The order of the low levels of HeH₅⁵⁺ (centred pentagon, R = 2 bohr)

Two electrons move in the continuum around fixed nuclei: H(1), H(2), H(3), H(4) and H(5) go round a regular pentagon, at a distance R from He at its centre, where R = 2. In atomic units Ĥ = h₁ + h₂ + 1/r₁₂, with h = −∇²/2 − 2/r_He − 1/r_H(1) − 1/r_H(2) − 1/r_H(3) − 1/r_H(4) − 1/r_H(5). Energies omit the nuclear repulsion, 5·2/2 + 5·1/2.351 + 5·1/3.804 ≈ 8.441. The point group is D5h, with He at (0, 0, 0) and H(1) at (2.00, 0, 0) and the others placed by symmetry. Levels are numbered 1¹A₁′, 2¹A₁′, … in each sector. How much of their order can be proved?

Bounds are rounded outwards (lower ones down, upper ones up). Gaps come from the printed numbers.

The states of h below −1.25 are counted by the eigenvalues above 1 of its Birman–Schwinger kernel. Expanding that in 1710 Sturmians, with a bound on the rest, shows that eigenvalue number 24 is at most 0.961, so there are only 23: 4×a₁′ + 3×e₁′ + 3×a₂″ + 3×e₂′ + e₁″ + e₂″. Gaussian orbitals |i⟩ approximate those, and e₁″ + 2×a₁′ + e₁′ + e₂′ + a₂″ more allow for correlation. Bounds on their residuals prove h ≥ Σ eᵢ|i⟩⟨i| − 1.25(1 − P), where P projects on all 32. These are the main ones used below, with their radius about the centre of charge, their mean inverse distance from each kind of centre (which shows where they sit) and their e:

orbital | √⟨r²⟩ | ⟨1/r_He⟩ | ⟨1/r_H(1)⟩ | e
1a₁′ | 0.869 | 1.99 | 0.50 | −4.507
1e₁′ | 1.86 | 0.66 | 0.55 | −3.010
2a₁′ | 2.09 | 0.81 | 0.54 | −2.795
1a₂″ | 1.79 | 0.72 | 0.43 | −2.527
1e₂′ | 2.3 | 0.50 | 0.56 | −2.398
1e₁″ | 2.5 | 0.47 | 0.40 | −1.875
3a₁′ | 2.5 | 0.52 | 0.38 | −1.854
2e₁′ | 2.8 | 0.55 | 0.41 | −1.772

Without repulsion a configuration has its bare energy, the sum of its e. A state with an electron outside P is only known to lie above −4.507 − 1.25 = −5.757, a ceiling on every bound from these orbitals. Bazley's projection restores part of the repulsion: by Cauchy–Schwarz, 1/r₁₂ is at least the operator that is (Q r₁₂ Q)⁻¹ on a set Q of configurations and 0 elsewhere, so that replacement lowers every level. Here Q holds all 1024 products, and the true Ĥ in the same space gives upper bounds (63 s). Each gap is relative to the level's distance below the one-electron ion at −4.506.

level | leading configuration (uncertified) | its bare energy | lower | upper | gap
1¹A₁′ | (1a₁′)² 93% | −4.507 − 4.507 = −9.014 | −7.990 | −7.909 | 2.4%
1³E₁′ | 1a₁′ 1e₁′ 98% | −4.507 − 3.010 = −7.517 | −6.986 | −6.974 | 0.49%
1¹E₁′ | 1a₁′ 1e₁′ 96% | −4.507 − 3.010 = −7.517 | −6.908 | −6.879 | 1.2%
1³A₁′ | 1a₁′ 2a₁′ 98% | −4.507 − 2.795 = −7.302 | −6.804 | −6.793 | 0.48%
2¹A₁′ | 1a₁′ 2a₁′ 88% | −4.507 − 2.795 = −7.302 | −6.665 | −6.603 | 3.0%
1³A₂″ | 1a₁′ 1a₂″ 97% | −4.507 − 2.527 = −7.034 | −6.478 | −6.463 | 0.77%
1³E₂′ | 1a₁′ 1e₂′ 99% | −4.507 − 2.398 = −6.905 | −6.450 | −6.429 | 1.1%
1¹E₂′ | 1a₁′ 1e₂′ 97% | −4.507 − 2.398 = −6.905 | −6.446 | −6.421 | 1.3%
1¹A₂″ | 1a₁′ 1a₂″ 93% | −4.507 − 2.527 = −7.034 | −6.402 | −6.374 | 1.5%
1³E₁″ | 1a₁′ 1e₁″ 98% | −4.507 − 1.875 = −6.382 | −5.959 | −5.943 | 1.1%
1¹E₁″ | 1a₁′ 1e₁″ 97% | −4.507 − 1.875 = −6.382 | −5.956 | −5.938 | 1.3%
2³A₁′ | 1a₁′ 3a₁′ 97% | −4.507 − 1.854 = −6.361 | −5.933 | −5.914 | 1.3%
3¹A₁′ | 1a₁′ 3a₁′ 91% | −4.507 − 1.854 = −6.361 | −5.923 | −5.899 | 1.7%
2³E₁′ | 1a₁′ 2e₁′ 95% | −4.507 − 1.772 = −6.279 | −5.866 | −5.832 | 2.6%

The same calculation puts every other level at −5.827 or above, so exactly 4·1 + 3·2 + 3·3 + 4·6 = 43 states lie lower, counting each level's spin and spatial degeneracy. The proved order is 1¹A₁′ < 1³E₁′ < 1¹E₁′ < 1³A₁′ < 2¹A₁′ < 1³A₂″ < {1³E₂′, 1¹E₂′} < 1¹A₂″ < {1³E₁″, 1¹E₁″} < {2³A₁′, 3¹A₁′} < 2³E₁′, with overlapping enclosures in braces. Repulsion puts 1¹E₂′ below 1¹A₂″, although 1a₁′ 1e₂′ starts 0.129 above 1a₁′ 1a₂″.

Separate Temple–Lehmann bounds with correlated Gaussians narrow 1¹A₁′ to [−7.918763, −7.918680], 1³E₁′ to [−6.975684, −6.975576], 1¹E₁′ to [−6.885024, −6.884865] and 2¹A₁′ to [−6.61369, −6.61307].

Where one configuration makes up at least half of both a triplet and a singlet of the same symmetry, the best of these enclosures test Hund's rule. The means are those of the pure configuration in each spin:

configuration | levels | ⟨r₁₂⟩ | ⟨1/r₁₂⟩ | singlet − triplet | lower level
1a₁′ 1e₁′ | 1³E₁′, 1¹E₁′ | 2.04, 1.80 | 0.566, 0.698 | [0.090552, 0.090819] | triplet
1a₁′ 2a₁′ | 1³A₁′, 2¹A₁′ | 2.15, 2.06 | 0.524, 0.721 | [0.17931, 0.19093] | triplet
1a₁′ 1a₂″ | 1³A₂″, 1¹A₂″ | 1.95, 1.74 | 0.602, 0.743 | [0.061, 0.104] | triplet
1a₁′ 1e₂′ | 1³E₂′, 1¹E₂′ | 2.31, 2.29 | 0.486, 0.508 | [−0.017, 0.029] | undecided
1a₁′ 1e₁″ | 1³E₁″, 1¹E₁″ | 2.50, 2.49 | 0.457, 0.473 | [−0.013, 0.021] | undecided
1a₁′ 3a₁′ | 2³A₁′, 3¹A₁′ | 2.46, 2.45 | 0.466, 0.500 | [−0.009, 0.034] | undecided